16 spin-½ electrons on Haldane's sphere at 2l = 11 with softened Coulomb repulsion in the n = 1 level, total spin 0

N = 16 spin-½ electrons share the 12 orbitals of one Landau level on a sphere, a finite shell with l = 11/2. That is the value 2l = (3/4) N − 1 of the singlet ν = 4/3 state. With n_m the number of pairs of angular momentum 2l − m (spin triplets for odd m, singlets otherwise), and Haldane's pseudopotentials V_m as coefficients,
H = 0.4985 n₀ + 0.4366 n₁ + 0.4056 n₂ + 0.367 n₃ + 0.3354 n₄ + 0.312 n₅ + 0.2948 n₆ + 0.2822 n₇ + 0.2731 n₈ + 0.2668 n₉ + 0.2628 n₁₀ + 0.2609 n₁₁.
These are the rounded values for 1/√(r² + 1) (in units of e²/εℓ) in the n = 1 Landau level, with r the chord in magnetic lengths ℓ and radius √(9/2). There is no neutralizing background. Bound the lowest energy E with total spin S = 0.

Bounds are rounded outwards (lower ones down, upper ones up), and the certificate's constant down. Gaps come from the printed numbers.

The 12 numbers n_m ≥ 0 sum to 120, of which S(S + 1)/2 + 3N(N − 2)/8 = 84 are triplets. Spread evenly over the pair states they give 43.948, the mean energy of all 70,785 states with S = S_z = 0. The best S = 0 vector in 11,483 occupation states (6 s) gives E ≤ 43.469. Gaps to the upper bound are given as shares of the 0.479 gained below that mean.

Minimizing ⟨H⟩ over mean n_m, under conditions that every state obeys, bounds E from below. The rank-k density multipole has the square G_k = 16 + 2 Σ R_k(m) n_m ≥ 0, where the 6j symbol in R_k(m) = 12(−1)^m{11/2 11/2 11−m; 11/2 11/2 k} makes it a polynomial in x = (11 − m)(12 − m)/71.5 − 1: R₁ = x, R₂ = (429 x² + 6 x − 143)/280. The spin density gives G′_k = 48 + 2 (Σ_triplet − 3 Σ_singlet) R_k n_m ≥ 0. The eight holes form h_m = n_m − (1/3) w_m ≥ 0 pairs in a channel of w_m states, so n₀ ≥ 23/3, n₁ ≥ 21, n₂ ≥ 19/3 and so on.
With G₁ alone, the minimum 42.797 has n₁ = 616/17, n₄ = 36 and n₅ = 812/17, where R₁ ≈ 0.538, −0.217, −0.413 and G₁ = 0.
With G₁ and G₂ alone, the minimum 43.118 has n₁ ≈ 52.07, n₅ ≈ 25.53, n₆ = 36 and n₇ ≈ 6.40, where R₂ ≈ −0.055, −0.259, −0.007, 0.269 and G₁ = G₂ = 0.
With G₁, …, G₄ alone, the minimum 43.199 has n₀ ≈ 1.36, n₁ ≈ 45.61, n₄ ≈ 22.25, n₅ ≈ 36.70, n₁₀ ≈ 12.40 and n₁₁ ≈ 1.69, where R₄ ≈ 0.181, −0.478, 0.276, −0.087, 0.720, 1.000 and G₁ = G₂ = G₃ = G₄ = 0.
With G₁, …, G₅ alone, the minimum 43.351 has n₀ ≈ 4.46, n₁ ≈ 36.09, n₃ ≈ 18.47, n₄ ≈ 29.05, n₇ ≈ 20.49, n₈ ≈ 2.49 and n₉ ≈ 8.96, where R₅ ≈ 0.075, −0.333, 0.168, −0.293, 0.390, 0.408, 0.007 and G₁ = G₂ = G₃ = G₄ = G₅ = 0.
Each row gives the bound, and the multipole that its minimum violates most (relative to its constant term), both from unrounded n_m.
conditions | E ≥ | gap | worst multipole | time
G_k, k ≤ 1 | 42.797 | 140% | G₅ = −62 | <1 ms
G_k, k ≤ 2 | 43.118 | 73% | G₄ = −72 | 1 ms
G_k, k ≤ 3 | 43.118 | 73% | G₄ = −72 | 1 ms
G_k, k ≤ 4 | 43.199 | 56% | G₅ = −70 | 2 ms
G_k, k ≤ 5 | 43.351 | 25% | G₆ = −31 | 2 ms
G_k, k ≤ 6 | 43.387 | 17% | G₇ = −33 | 3 ms
G_k, k ≤ 8 | 43.407 | 13% | G₉ = −16 | 3 ms
G_k, k ≤ 10 | 43.407 | 13% | G′₂ = −44 | 4 ms
all G_k, G′_k | 43.407 | 13% | all ≥ 0 | 9 ms
+ holes | 43.422 | 9.8% | all ≥ 0 | 10 ms
Onsager's choice, subtracting the potential's own multipole expansion, gives 43.399 (gap 15%).

A rounded certificate for the full linear program subtracts
0.06477 G₁ + 0.00792 G₂ + 0.00214 G₄ + 0.00229 G₅ + 0.00025 G′₄ + 0.00738 h₀ + 0.00545 h₂ + 0.00067 h₉ + 0.0038 h₁₀ + 0.0029 h₁₁ + 0.00044 (triplets − 84)
from H, leaving the constant −1.107814 and pair energies ≥ 0.371060. So E ≥ 120·0.371060 − 1.107814 ≥ 43.419. The best trial state's excess of 0.050 over that sits, by unrounded values, in G₂ (32%), h₂ (19%), G₅ (14%), G₄ (12%), G′₄ (10%) and h₁₀ (6%), with the other 7% in smaller terms. The unrounded certificate, which isn't printed, proves the stronger 43.422.

For cubic O, O†O + OO† has no three-body part, so it constrains the n_m too. Its positivity for O = a†a†a† (T1: 28 blocks up to 4×4, 60 ms) leaves the bound as it is. Adding O = a†a†a (T2: 33 blocks up to 12×12, 0.1 s) gives 43.449 (gap 4.2%). In all, 43.449 ≤ E ≤ 43.469, with the lower bound from the run with T2, whose own certificate isn't printed.

The mean n_m for m ≤ 9 at each optimum, and the structure factor from all the unrounded n_m (uncertified):
m | x | spread evenly | linear program | + T1, T2 | best trial
0 | 0.85 | 10.62 | 7.67 | 7.67 | 7.70
1 | 0.54 | 26.73 | 28.87 | 28.15 | 27.96
2 | 0.26 | 8.77 | 6.33 | 6.67 | 8.04
3 | 0.01 | 21.64 | 17.93 | 21.90 | 21.10
4 | −0.22 | 6.92 | 13.64 | 9.01 | 7.73
5 | −0.41 | 16.55 | 16.97 | 17.17 | 17.59
6 | −0.58 | 5.08 | 4.35 | 6.50 | 6.82
7 | −0.72 | 11.45 | 14.24 | 10.70 | 10.57
8 | −0.83 | 3.23 | 3.01 | 4.45 | 3.96
9 | −0.92 | 6.36 | 5.00 | 5.08 | 5.71
G_k/16 for k = 1, …, 11, linear program: 0, 0, 0.74, 0, 0, 0.09, 0.59, 0.99, 0.50, 0.23, 0.41.
+ T1, T2: 0.00, 0.05, 0.51, 0.20, 0.15, 0.22, 0.36, 0.43, 0.40, 0.52, 0.64.
Best trial: 0.00, 0.13, 0.41, 0.17, 0.19, 0.40, 0.41, 0.34, 0.43, 0.50, 0.57.

The same conditions, spin by spin:
S | E ≥ | E ≤
0 | 43.449 | 43.469
1 | 43.448 | 43.472
2 | 43.447 | 43.472
3 | 43.446 | 43.470
4 | 43.451 | 43.471
No spin is excluded for the ground state. A Zeeman term −B S_z forces S = 4 when B > 0.025.